Lower bounds from spin-reflection positivity for a 2×5 ladder in the attractive Hubbard model

The 10 sites have one orbital each, and the 13 bonds are 1–2–3–4–5, 6–7–8–9–10, 1–6, 2–7, 3–8, 4–9 and 5–10. The Hamiltonian is H = −t Σ hᵢⱼ + U Σ nᵢ↑nᵢ↓, where hᵢⱼ = Σσ (c†ᵢσ cⱼσ + h.c.) hops along a bond. Here t = 1 and U = −3, so energies are in units of t.

E(N) is the lowest energy of this finite lattice model with N electrons. We certify E(6) and its even neighbours.

Bounds are rounded outwards (lower ones down, upper ones up), unless marked ≈. Differences and percentages come from the printed numbers, and errors marked < are rounded up.

Every multiplet of 6 electrons has a state with three of each spin. Its amplitudes form a 120×120 matrix W, indexed by the up and down occupations a and b. H acts as L(W) = TW + WT + D∘W, where T is the one-body operator for three spinless fermions, ∘ multiplies entries and D(a, b) = −3a·b. So D is minus a Gram matrix.

Replacing a Hermitian W by |W| can't raise that term and changes no other, so some lowest state has W₀ ⪰ 0 (Lieb). If W ≻ 0 and L(W) ⪰ eW, then E(6) tr(W₀W) = tr(W₀L(W)) ≥ e tr(W₀W). This matrix form of Barta's bound needs only 120×120 factorizations for 14,400 amplitudes. The one-electron levels are ±2.732, ±2, ±1, ±0.732 and 0 (twice). W = 1 has L(W) = 2T − 9, so the lowest three give e ≈ 2×(−5.732) − 9 = −20.464. The best determinant found gives −14.42101 and a converged Lanczos vector −15.56760. Errors below are measured from the latter, as shares of the correlation energy between the two, 1.14659.

The matrix exp(−βT) is a number-projected BCS state, and multiplying its entries by exp(−gD), a Gutzwiller factor, keeps it positive. With tr W² = 1 and δ = 10⁻⁷ added to the diagonal, the largest e and the Rayleigh quotient bracket E(6) (a dash is below −100):

β | g = 0 | g = 0.05 | g = 0.1 | g = 0.2 | g = 0.3
0.3 | [−17.2, −13.9] | [−17.5, −13.5] | [−17.8, −13.1] | [−18.3, −12.3] | [−18.7, −11.6]
0.5 | [−22.4, −14.94] | [−16.48, −14.79] | [−16.8, −14.5] | [−17.4, −13.7] | [−17.9, −12.8]
0.7 | [−58, −15.15] | [−21.1, −15.23] | [−16.19, −15.13] | [−16.8, −14.5] | [−17.4, −13.6]
1.5 | [–, −14.74] | [−45, −15.16] | [−23.2, −15.41] | [−16.57, −15.42] | [−16.54, −14.87]
3 | [–, −14.4] | [−58, −14.87] | [−33, −15.20] | [−22.5, −15.41] | [−19.9, −15.04]
10 | [–, −14.2] | [–, −14.70] | [−81, −15.04] | [−47, −15.28] | [−35, −14.98]

The best lower bound here, at β = 0.7 and g = 0.1, errs by 54%, and the best upper bound, at β = 1.5 and g = 0.2, by 13%. Lanczos vectors grown from W = 1 needn't be positive, so δ is tuned for their lower bounds.

steps | least eigenvalue of W | δ | E(6) ≥ | error | E(6) ≤ | error
4 | −0.02 | 0.1 | −17.02 | 127% | −14.909 | 57%
8 | −0.003 | 0.03 | −16.27 | 61% | −15.522 | 4.0%
12 | −10⁻⁴ | 0.003 | −15.97 | 35% | −15.5626 | 0.44%
16 | −2×10⁻⁵ | 0.003 | −15.75 | 16% | −15.56703 | 0.050%
24 | 2×10⁻⁴ | 10⁻⁴ | −15.5732 | 0.49% | −15.56760 | <0.0009%

After 63 Lanczos steps, W's eigenvalues begin 0.747, 0.427, 0.219, 0.194 and 0.179. With δ = 10⁻⁷ it proves −15.56761 ≤ E(6) ≤ −15.56760, in 0.07 s. Other sectors go the same way.

N | size of W | free electrons | E(N) ≥ | E(N) ≤ | E(N) − E(N − 2)
2 | 10 | −5.464 | −6.1700 | −6.1699 | –
4 | 45 | −9.464 | −11.4542 | −11.4541 | [−5.2843, −5.2841]
6 | 120 | −11.464 | −15.5677 | −15.5676 | [−4.1136, −4.1134]
8 | 210 | −12.928 | −19.3295 | −19.3294 | [−3.7619, −3.7617]
10 | 252 | −12.928 | −22.5287 | −22.5286 | [−3.1993, −3.1991]

So at N = 6 the next pair costs 0.3515 to 0.3519 more than the last, against 0.536 for free electrons.